Intermediate Hamiltonians for a power plus a logarithm

In the continuum in three dimensions, H = −∇² + V(r) (ħ = 1, mass ½), with V(r) = r² − 15 ln r. Bound the lowest level E with ℓ = 0 and with ℓ = 1, by splitting off a solvable harmonic Hamiltonian H₀ and projecting the rest on N functions. Errors, in brackets, are relative to the kinetic energy.

Bounds are rounded outwards (lower ones down, upper ones up). Errors come from the printed numbers.

Write H = H₀ + W with W > 0. By Cauchy–Schwarz, W ≥ Σ|i⟩(B⁻¹)ᵢⱼ⟨j| for any N functions, where Bᵢⱼ = ⟨i|1/W|j⟩. Bazley takes H₀'s lowest eigenstates, so the levels are bounded below by those of an N×N matrix, but capped at the first level of H₀ that is left out. Ritz's upper bound uses ⟨i|W|j⟩ in place of B⁻¹. Integrals and eigenvalues are enclosed in interval arithmetic, and errors are measured from the middle of a validated node count's interval. The tables give that matrix's lowest eigenvalue (the lower end of its enclosure), the cap, and the resulting bounds.

For ℓ = 0, −6.18147621 < E < −6.18147620, with a kinetic energy near 0.724, and the next level is between −3.304927 and −3.304926, with a kinetic energy near 2.19. The base potential 0.64r² − 15.28 leaves W = 15.28 + 0.36r² − 15 ln r. H₀'s levels begin −12.88, −9.68 and −6.48, and its first two reduced radial functions are r e^(−2r²/5) and (1 − 8r²/15)r e^(−2r²/5). In the first, ⟨1/W⟩ ≈ 0.0928874, whose inverse 10.7657 replaces ⟨W⟩ ≈ 14.0077. For N = 2, with normalized functions, B ≈ [[0.0928874, −0.0610033], [−0.0610033, 0.242825]] and B⁻¹ ≈ [[12.8929, 3.23900], [3.23900, 4.93190]].
N | matrix's lowest | cap | lower | Ritz | lower, next level
1 | −2.114 | −9.68 | −9.68 (483%) | 1.13 (1010%) | −9.68 (291%)
2 | −6.3873 | −6.48 | −6.480 (41%) | −4.91 (176%) | −6.48 (145%)
3 | −6.4327 | −3.28 | −6.433 (35%) | −6.091 (12%) | −4.33 (47%)
4 | −6.2069 | −0.08 | −6.207 (3.5%) | −6.18088 (0.082%) | −3.59 (13%)
6 | −6.181596 | 6.32 | −6.18160 (0.017%) | −6.1814688 (0.0010%) | −3.30580 (0.040%)
The cap sets the lower bound on E at N = 1 and 2.

Lowering the base to 0.64r² − 20 makes W more nearly constant, but lowers the caps. In its lowest state, ⟨1/W⟩ ≈ 0.0604149, whose inverse 16.5522 replaces ⟨W⟩ ≈ 18.7277. For N = 2, with normalized functions, B ≈ [[0.06041488, −0.02154592], [−0.02154592, 0.09122229]] and B⁻¹ ≈ [[18.07471, 4.269091], [4.269091, 11.97056]].
N | matrix's lowest | cap | lower | Ritz | lower, next level
1 | −1.048 | −14.4 | −14.40 (1140%) | 1.13 (1010%) | −14.4 (507%)
2 | −5.4867 | −11.2 | −11.20 (693%) | −4.91 (176%) | −11.20 (361%)
3 | −6.1627 | −8 | −8.00 (251%) | −6.091 (12%) | −8.00 (214%)
4 | −6.181702 | −4.8 | −6.18171 (0.032%) | −6.18088 (0.082%) | −4.80 (68%)
6 | −6.18148451 | 1.6 | −6.1814846 (0.0012%) | −6.1814688 (0.0010%) | −3.30504 (0.0052%)
The cap sets the lower bound on E at N = 1, 2 and 3.
The lowered base gives the better lower bound on E at N = 4 and 6.

For ℓ = 1, −5.89225063 < E < −5.89225062, with a kinetic energy near 1.02, and the next level is between −2.958062 and −2.958061, with a kinetic energy near 2.57. With the base 0.64r² − 15.28, H₀'s levels begin −11.28, −8.08 and −4.88, and its first two reduced radial functions are r²e^(−2r²/5) and (1 − 8r²/25)r²e^(−2r²/5). In the first, ⟨1/W⟩ ≈ 0.1426964, whose inverse 7.00789 replaces ⟨W⟩ ≈ 9.45775. For N = 2, with normalized functions, B ≈ [[0.1426964, −0.1105799], [−0.1105799, 0.4406830]] and B⁻¹ ≈ [[8.69953, 2.18296], [2.18296, 2.81697]].
N | matrix's lowest | cap | lower | Ritz | lower, next level
1 | −4.272 | −8.08 | −8.08 (214%) | −1.82 (399%) | −8.08 (199%)
2 | −6.484 | −4.88 | −6.49 (59%) | −5.34 (54%) | −4.88 (75%)
3 | −5.9168 | −1.68 | −5.917 (2.4%) | −5.879 (1.3%) | −4.19 (48%)
4 | −5.9102 | 1.52 | −5.911 (1.8%) | −5.8910 (0.12%) | −3.008 (1.9%)
6 | −5.8922849 | 7.92 | −5.892285 (0.0034%) | −5.8922481 (0.00025%) | −2.95885 (0.031%)
The cap sets the lower bound on E at N = 1.

Lowering the base to 0.64r² − 20 makes W more nearly constant, but lowers the caps. In its lowest state, ⟨1/W⟩ ≈ 0.0780070, whose inverse 12.8194 replaces ⟨W⟩ ≈ 14.1777. For N = 2, with normalized functions, B ≈ [[0.07800705, −0.02504745], [−0.02504745, 0.1061165]] and B⁻¹ ≈ [[13.8706, 3.27398], [3.27398, 10.1964]].
N | matrix's lowest | cap | lower | Ritz | lower, next level
1 | −3.181 | −12.8 | −12.80 (677%) | −1.82 (399%) | −12.80 (383%)
2 | −5.649 | −9.6 | −9.60 (364%) | −5.34 (54%) | −9.60 (258%)
3 | −5.892133 | −6.4 | −6.40 (50%) | −5.879 (1.3%) | −6.40 (134%)
4 | −5.892716 | −3.2 | −5.89272 (0.046%) | −5.8910 (0.12%) | −3.20 (9.4%)
6 | −5.89225370 | 3.2 | −5.8922537 (0.00030%) | −5.8922481 (0.00025%) | −2.958103 (0.0016%)
The cap sets the lower bound on E at N = 1, 2 and 3.
The lowered base gives the better lower bound on E at N = 4 and 6.